Temple's bound for an electron and 6 charges in a centred trigonal bipyramid

Centre 1 (charge 1) is at (0,0,0); centres 2–4 (charge −0.1) are at height z = 0, 4 from the z axis, at azimuths 0°, 120° and 240°; centre 5 (charge −0.1) is at (0,0,4); centre 6 (charge −0.1) is at (0,0,−4). They are held fixed. An electron in ℝ³, at distances r₁, …, r₆ from them, has H = −½Δ − 1/r₁ + 0.1/r₂ + … + 0.1/r₆ in atomic units. We enclose its ground energy E from a trial function's mean ⟨H⟩ and variance σ².

Bounds are rounded outwards (lower ones down, upper ones up), and gaps come from the printed numbers. Each basis's ⟨H⟩ and Eckart's numerator are rounded up, and ρ and Eckart's denominator down.

The point group D₃h makes the sites within {2–4} and {5,6} equivalent. The distances, which the sums use unrounded, are
site | to 1 | to 2 | to 3 | to 4 | to 5 | to 6 | others' charge/distance, summed | ⟨H⟩ in its 1s orbital
1 | 0 | 4 | 4 | 4 | 4 | 4 | −0.125 | −0.375
2 | 4 | 0 | 6.93 | 6.93 | 5.66 | 5.66 | 0.186 | –
5 | 4 | 5.66 | 5.66 | 5.66 | 0 | 8 | 0.184 | –

The ground state has no node, so the group leaves it unchanged, and all trial functions below are invariant too. If ρ is at most the next level of that symmetry, then ⟨(H−E)(H−ρ)⟩ ≥ 0, so E ≥ ⟨H⟩ − σ²/(ρ − ⟨H⟩) once ⟨H⟩ < ρ. Birman–Schwinger with N Sturmian shells on each of the 6 sites and a bounded tail certifies these floors under the first three such levels:
N | lowest | second | third | time
2 | −0.473 | −0.0613 | −0.0556 | 30 ms
4 | −0.408 | −0.0529 | −0.0211 | 60 ms
6 | −0.391 | −0.0500 | −0.0197 | 60 ms
8 | −0.384 | −0.0484 | −0.0191 | 0.1 s
12 | −0.379 | −0.0470 | −0.0185 | 0.6 s
14 | −0.3776 | −0.04653 | −0.01827 | 1.5 s
So take ρ = −0.0466.

As a first trial function u, add up
2e^(−0.08r₁²) + 10e^(−0.4r₁²) + 9e^(−2.5r₁²).
With T = −½Δ and V = T − H, normalized u has ⟨T⟩ = 0.486, ⟨V⟩ = 0.855, ‖Tu‖² = 0.877, 2⟨Tu,Vu⟩ = 2.100 and ⟨V²⟩ = 1.605. So ⟨H⟩ is in [−0.370, −0.369] and σ² = ‖Hu‖² − ⟨H⟩² ≈ 0.877 − 2.100 + 1.605 − 0.136, from unrounded integrals, is at most 0.247, which gives E ≥ −0.370 − 0.247/0.3224 ≥ −1.14.

Now give each site Gaussians with exponents 0.02×2.5ʲ, j = 0–31 for s, 1–10 for p, 1–6 for d and 2–4 for f, and keep their combinations of that symmetry; the interval integrals take 18 s. Temple uses the Ritz vector, and Lehmann's bound is Temple's maximized over the basis, which grows in j or in angular momentum, whichever gives the smaller σ². The split is the percentage of σ² within 0.12 of a site, from 0.12 to 1.2, and beyond 1.2 (uncertified).
basis | size | ⟨H⟩ | σ² ≤ | split | Temple | Lehmann | its gap/(−E)
s, j≤3 | 12 | −0.3227 | 0.240 | 36/55/9 | −1.192 | −0.425 | 27%
s, j≤6 | 21 | −0.3735 | 0.194 | 86/14/<1 | −0.967 | −0.421 | 13%
s, j≤10 | 33 | −0.3752 | 0.0396 | 99/1/<1 | −0.496 | −0.410 | 9.3%
s, j≤15 | 48 | −0.37525 | 0.00417 | 100/<1/<1 | −0.3880 | −0.3851 | 2.6%
s, j≤20 | 63 | −0.37525 | 0.000440 | 96/1/3 | −0.3766 | −0.3766 | 0.36%
s, j≤25 | 78 | −0.375253 | 5.96×10⁻⁵ | 72/8/20 | −0.37544 | −0.37543 | 0.047%
s, j≤31 | 96 | −0.3752534 | 1.97×10⁻⁵ | 16/24/60 | −0.375314 | −0.375311 | 0.015%
sp, j≤31 | 116 | −0.3752602 | 8.74×10⁻⁶ | 35/12/53 | −0.375287 | −0.375285 | 0.0066%
spd, j≤31 | 140 | −0.3752614 | 6.84×10⁻⁶ | 46/15/39 | −0.375283 | −0.375280 | 0.0050%
spdf, j≤31 | 155 | −0.3752618 | 5.56×10⁻⁶ | 56/14/30 | −0.375279 | −0.375277 | 0.0041%
In the last row Temple's bound is 5.56×10⁻⁶/0.329 ≈ 1.7×10⁻⁵ under ⟨H⟩, and beats the Sturmian floor −0.3776.

Raising the top exponent from 191 to 18626 divides σ² by 9.5 and lifts Temple's bound by 0.11, while the unrounded ⟨H⟩ moves by 8×10⁻⁶. A missing cusp costs variance in proportion to (charge × ψ)² at the site. The best ψ has |ψ| = 0.56 at {1}, |ψ| = 0.0093 at {2–4} and |ψ| = 0.0092 at {5,6}, which, counting every site, predicts shares of 100%, <1% and <1%; within 0.12 of the sites, the row s, j≤15 has 100%, <1% and <1%. In the row s, j≤3, Lehmann's vector cuts Temple's error, measured from −0.3752618, 16-fold although only 8% of it is the wanted state; 91% is the last row's second Ritz state, at −0.0445.

Leaving out some of the 155 functions moves the two unrounded bounds as follows:
left out | ⟨H⟩ rises by | Lehmann falls by
j>10 | 7.8×10⁻⁶ | 0.030
exponents up to 0.05 | 9.4×10⁻⁶ | 9.1×10⁻⁶
p | 1.9×10⁻⁶ | 1.1×10⁻⁵
d | 4.6×10⁻⁷ | 2.6×10⁻⁶
f | 3.7×10⁻⁷ | 3.0×10⁻⁶
those on {1} | 0.089 | 0.057
those on {2–4} | 4.1×10⁻⁶ | 4.5×10⁻⁵
those on {5,6} | 2.8×10⁻⁶ | 3.1×10⁻⁵

With ρ = −0.0613 from N = 2, Temple's last gap would be 1.8×10⁻⁵ in place of 1.7×10⁻⁵. Lehmann's method with two levels under ρ = −0.0183 gives E ≥ −0.375276. Its floor for the second level of this symmetry, with the second Ritz value, puts that level in [−0.0463, −0.0444], which is [0.3289, 0.3309] above E. By Eckart's inequality, at most (⟨H⟩ − E)/(ρ − E) ≤ 1.5×10⁻⁵/0.328 ≤ 4.6×10⁻⁵ of the last Ritz vector's squared norm lies outside the true state. Altogether −0.375276 ≤ E ≤ −0.3752618.